Quantum bond vibrations in a C₁₁H₇⁻ skeleton with one four-membered ring, one five-membered ring and one seven-membered ring

In a Su–Schrieffer–Heeger model without Coulomb terms, 12 π electrons in all, each of spin ½, move on 11 carbon atoms, bonded along 1–2–3–4–5–2, 1–11–10–3, 4–6–7–8–9–10. The one-electron matrix h has −t on each of the 13 bonds, and each t is the coordinate of its own untruncated oscillator, with the potential (t − 1)²/κ and the quantum ω. In units of an unstrained bond's hopping, κ = 0.8 and ω = 0.05. Enclose the ground energy E, counted from the free oscillators' zero-point energy.

Bounds are rounded outwards (lower ones down, upper ones up), and both terms of a bond's energy are rounded so as to lower it. The tables' gaps come from the printed numbers.

At t = 1, det(x + h) = x(x² − x − 1)(x² + x − 1)(x⁶ − 10x⁴ + 26x² − 2x − 13). The occupied Hückel levels are −2.521, −1.674, −1.618, −0.888, −0.618, 0, which give −14.638. A Lewis structure that doubles 1–11, 3–10, 4–5, 6–7, 8–9, at t = 1.8, gives E ≤ −5·2.8 = −14.

At any geometry the electrons' energy is at least −tr|X| + μ, with X = h − μ, and tr|X| ≤ tr(A + XA⁻¹X)/2 for every matrix A > 0. That is quadratic in the t's, so H lies above a set of softened harmonic oscillators. For μ = 0 and a diagonal A, each atom adds −A/2. A bond gains −ct², with c the mean of 1/A on its two atoms, and its ground energy is −c/(1 − κc) + (ω/2)(√(1 − κc) − 1).
A = 2.3, as in McClelland's bound, gives E ≥ −11·1.15 − 13(0.6667 + 0.0049) = −21.3808. Better, take A = 2.2 on the seven atoms with two bonds and 2.6 on the four atoms with three bonds:
four bonds of type 2–2: c = 5/11, 1 − κc = 7/11, energy −0.7143 − 0.0051
six bonds of type 2–3: c = 60/143, 1 − κc = 95/143, energy −0.6316 − 0.0047
three bonds of type 3–3: c = 5/13, 1 − κc = 9/13, energy −0.5556 − 0.0042
So E ≥ −(7·2.2 + 4·2.6)/2 − 4·0.7194 − 6·0.6363 − 3·0.5598 = −21.2748.

From above, relaxing the bonds to t = 1 + κp, with p the bond order, moves the levels to −3.57, −2.52, −2.39, −1.30, −0.85, −0.26, at an elastic cost of 3.600. From the unrounded levels, that determinant gives E ≤ −18.168, and mixing in states with one phonon and one electron–hole pair gives E ≤ −18.193 (20 ms). The unrounded levels' HOMO–LUMO gap goes from 0.618 to 1.254. The tables give upper minus lower bound relative to the upper bound's gain over Hückel, here 3.555. The choice A = |X|, with μ at the Fermi level, makes the inequality exact at one geometry. At the relaxed one its diagonal is 2.00, 2.19, 2.03, 2.17, 1.70, 1.95, 1.95, 2.00, 1.90, 2.30, 1.95. The first two rows are worked above, and each later bound is a separate certificate with a full matrix A.
A | E ≥ | gap
a number | −21.3808 | 90%
by number of bonds | −21.2748 | 87%
|X| with every t ≈ 1.45 | no bound: the oscillators are unstable | undefined
|X| at the relaxed geometry | −18.286 | 2.6%
optimized (70 ms) | −18.285 | 2.6%

At the relaxed geometry the comparison potential touches the true one and is convex, so for classical nuclei that geometry is the global minimum (to 10⁻⁶ in energy). The optimized A leaves frequencies of 0.33, 0.50, 0.55, 0.56, 0.60, 0.63, 0.66, 0.67, 0.73, 0.76, 0.79, 0.80, 0.84 times ω. Against the determinant it loses 0.117, 1.3% of that in the potential's minimum and 98.7% in zero-point energy, while the phonon admixture gains 0.025. Uncertified:
bonds | Hückel p | relaxed t | mean t in the lower bound
1–2 | 0.58 | 1.45 | 1.45
1–11 | 0.71 | 1.58 | 1.58
2–3 | 0.56 | 1.49 | 1.48
2–5 | 0.37 | 1.25 | 1.26
3–4 | 0.24 | 1.10 | 1.12
3–10 | 0.55 | 1.48 | 1.47
4–5 | 0.67 | 1.62 | 1.60
4–6 | 0.61 | 1.42 | 1.43
6–7 | 0.67 | 1.60 | 1.59
7–8 | 0.61 | 1.42 | 1.42
8–9 | 0.70 | 1.61 | 1.61
9–10 | 0.53 | 1.38 | 1.38
10–11 | 0.53 | 1.42 | 1.42

one change | range of relaxed t | E ≥, relaxed A | E ≥, optimized A | E ≤ | gap
ω = 0.03 | as above | −18.239 | −18.239 | −18.183 | 1.6%
ω = 0.3 | as above | −18.874 | −18.827 | −18.305 | 14%
ω = 0.5 | as above | −19.345 | −19.227 | −18.379 | 23%
ω = 1 | as above | −20.521 | −20.138 | −18.526 | 41%
κ = 0.1 | 1.02 to 1.07 | −15.091 | −15.091 | −15.076 | 3.4%
κ = 0.2 | 1.04 to 1.14 | −15.545 | −15.545 | −15.516 | 3.3%
κ = 0.3 | 1.06 to 1.22 | −15.999 | −15.999 | −15.958 | 3.1%
κ = 1.2 | 1.11 to 1.99 | unstable | −20.144 | −20.018 | 2.3%
κ = 1.5 | 1.12 to 2.30 | unstable | −21.568 | −21.410 | 2.3%